Exactly solvable pieces for the SU(3) Heisenberg model on a modulated square lattice, J = (1, 3/4, 1/4, 1/3)

SU(3) spins, each with three colours, sit on an infinite square lattice with a periodic pattern of couplings. Its 2D cell has eight sites (A1, A2, B1 to B4, C, D), and B3(0,1) is B3 shifted by (0,1) cells. Each cell's 16 bonds form four symmetry classes:
class 1, J₁ = 1: A1–B2, A1–B3(0,1), A2–B1, A2–B4 (making three-site paths)
class 2, J₂ = 3/4: B1–C, B2–C, B3–C, B4–C(−1,0) (making four-arm stars)
class 3, J₃ = 1/4: B1–D(0,1), B2–D(1,1), B3–D, B4–D (making four-arm stars)
class 4, J₄ = 1/3: A1–B1, A1–B4(1,1), A2–B2(−1,0), A2–B3 (making three-site paths)
H = Σ J Pᵢⱼ counts each bond once, and Pᵢⱼ swaps two sites' colours. Bound the ground-state energy per site, e.

Decimal bounds are rounded outwards (lower ones down, upper ones up). Gaps and percentages come from the printed numbers.

Let pₖ be the mean of ⟨P⟩ over class k. The classes have 1/2, 1/2, 1/2 and 1/2 bonds per site, so e = (1/2)p₁ + (3/8)p₂ + (1/8)p₃ + (1/6)p₄. An operator inequality on a small piece, averaged over its symmetry copies, constrains p₁, p₂, p₃ and p₄ in any state. Minimizing e under such constraints gives a lower bound. A piece's sites are numbered as listed. The sum C of all swaps within a set equals Σ (column − row) over the boxes of its Young diagram, which has at most three rows, and subsets' diagrams combine by the Littlewood–Richardson rule. Diagrams are given by row lengths, in the order of the C terms.

Single bonds allow −1 ≤ p₁, p₂, p₃, p₄ ≤ 1, so e ≥ −7/6, with the optimum p = (−1, −1, −1, −1).

Stars.
(a) On the three-arm star {A1, B1, B2, B3(0,1)}, P₁₂+P₁₃+P₁₄ = C(1…4) − C(2…4) has minimum −2, at [2,1,1] [2,1] (C = −2, 0), and next −1, at [3,1] [3] (C = 2, 3). Its bonds 1–3, 1–4 (class 1) and 1–2 (class 4) give 2p₁ + p₄ ≥ −2, which the last optimum's −3 violates.
(b) The three-arm star {B1, A2, C, D(0,1)} has the levels of (a). Its bonds 1–2 (class 1), 1–3 (class 2) and 1–4 (class 3) give p₁ + p₂ + p₃ ≥ −2, which the last optimum's −3 violates.
(c) On the four-arm star {C, B1, B2, B3, B4(1,0)}, P₁₂+P₁₃+P₁₄+P₁₅ = C(1…5) − C(2…5) has minimum −2, at [2,2,1] [2,2] (C = −2, 0) and [3,1,1] [3,1] (C = 0, 2), and next −1, at [4,1] [4] (C = 5, 6). Its four bonds of class 2 give 4p₂ ≥ −2, which the last optimum's −4 violates.
By p₁ ≥ −1, (a), (b) and (c), e = (1/24)p₁ + (1/6)(2p₁ + p₄) + (1/8)(p₁ + p₂ + p₃) + (1/16)(4p₂) ≥ −1/24 − 1/3 − 1/4 − 1/8 = −3/4, now at p = (−1, −1/2, −1/2, 0).

Complete multipartite pieces.
(d) On the square {A1, C, B1, B2} (opposite corners first), P₁₃+P₁₄+P₂₃+P₂₄ = C(1…4) − C(3,4) − C(1,2) has minimum −2, at [2,1,1] [2] [1,1] (C = −2, 1, −1) and [2,2] [2] [2] (C = 0, 1, 1), up to swapping like groups of sites, and next 0, for example at [2,1,1] [1,1] [1,1] (C = −2, −1, −1). Its bonds 1–4 (class 1), 2–3, 2–4 (class 2) and 1–3 (class 4) give p₁ + 2p₂ + p₄ ≥ −2, which the last optimum's −2 just meets.
They gain nothing, as p = (−1, −1/2, −1/2, 0) still satisfies both inequalities kept for these pieces. The other is p₁ + 2p₃ + p₄ ≥ −2, from equal weights on the square {A1, D(0,1), B1, B3(0,1)} (opposite corners first).

Trial states give upper bounds.
A group of n sites, antisymmetrized in n colours, has P = −1 inside. Between groups of n and m sites with s colours in common, ⟨P⟩ = s/(nm).
Colour {A1, B2} with 1,2, {A2, B4} with 2,3, {B1, C} with 1,3 and {B3, D} with 2,3, and repeat in every cell. Then p₁ = (2 × (−1) + 2 × 1/4)/4 = −3/8, p₂ = (−1 + 3 × 1/4)/4 = −1/16, p₃ = (−1 + 2 × 1/4 + 1/2)/4 = 0 and p₄ = (3 × 1/4 + 1/2)/4 = 5/16, so e ≤ −61/384 < −0.1588.
Colour {A1, B3(0,1), C(0,1)} with 1,2,3, {A2, B1, B4} with 1,2,3, {B2, C, D(1,1)} with 1,2,3, {B3, A1(0,−1), B2(0,−1)} with 1,2,3, {A2(0,1), B1(0,1), B4(0,1)} with 1,2,3 and {D(0,1)} with 1, and repeat by (1,1) and (1,−1). Then p₁ = (7 × (−1) + 1/3)/8 = −5/6, p₂ = (2 × (−1) + 6 × 1/3)/8 = 0, p₃ = (−1 + 7 × 1/3)/8 = 1/6 and p₄ = 1/3, so e ≤ −49/144 < −0.3402.
Random colours have e = 7/18, and the second state gains 35/48 on that.

Each row keeps the pieces above it, except in the last column. Gaps run from the exact fractions above to the −49/144 of the second state, relative to that gain.
pieces added | inequalities kept for these pieces (the strongest for each left side) | e ≥ | gap | e ≥ from these and single bonds
single bonds | 8 | −1.1667 | 113% | −1.1667
stars | 17 | −0.7500 | 56% | −0.7500
complete multipartite pieces | 2 | −0.7500 | 56% | −0.8334
The last column also rests on:
  for complete multipartite pieces, e = (1/3)p₁ + (1/24)p₂ + (1/8)p₃ + (1/6)(p₁ + 2p₂ + p₄) ≥ −1/3 − 1/24 − 1/8 − 1/3 = −5/6
Of the inequalities kept in all rows together, 14 aren't printed above, as no bound in the table needs them.

So −0.7500 ≤ e ≤ −0.3402. The second state leaves slack 1/6 in p₁ ≥ −1, 2/3 in (a), 4/3 in (b) and 2 in (c). Multiplied by 1/24, 1/6, 1/8 and 1/16, that is 1.7%, 27.1%, 40.7% and 30.5% of the gap of 59/144. With e ≤ −49/144, single bonds and the lettered inequalities force p₁ ≤ 0.278; −0.500 ≤ p₂ ≤ 0.760.

With unweighted pieces alone, the bound depends on the number of colours as follows:
colours | inequalities that decide | e ≥
2 | 2p₁ ≥ −1 (two-arm star); 2p₁ + p₄ ≥ −1 (three-arm star); p₁ + p₂ + p₃ ≥ −1 (three-arm star); 4p₂ ≥ −1 (four-arm star) | −3/8
3 | p₁ ≥ −1 (bond); 2p₁ + p₄ ≥ −2 (three-arm star); p₁ + p₂ + p₃ ≥ −2 (three-arm star); 4p₂ ≥ −2 (four-arm star) | −3/4
4 | p₁ ≥ −1 (bond); 2p₁ + 2p₄ ≥ −3 (four-arm star); 4p₂ ≥ −3 (four-arm star); 4p₃ ≥ −3 (four-arm star) | −23/24
5, 6 or 8 | p₁ ≥ −1 (bond); p₂ ≥ −1 (bond); p₃ ≥ −1 (bond); p₄ ≥ −1 (bond) | −7/6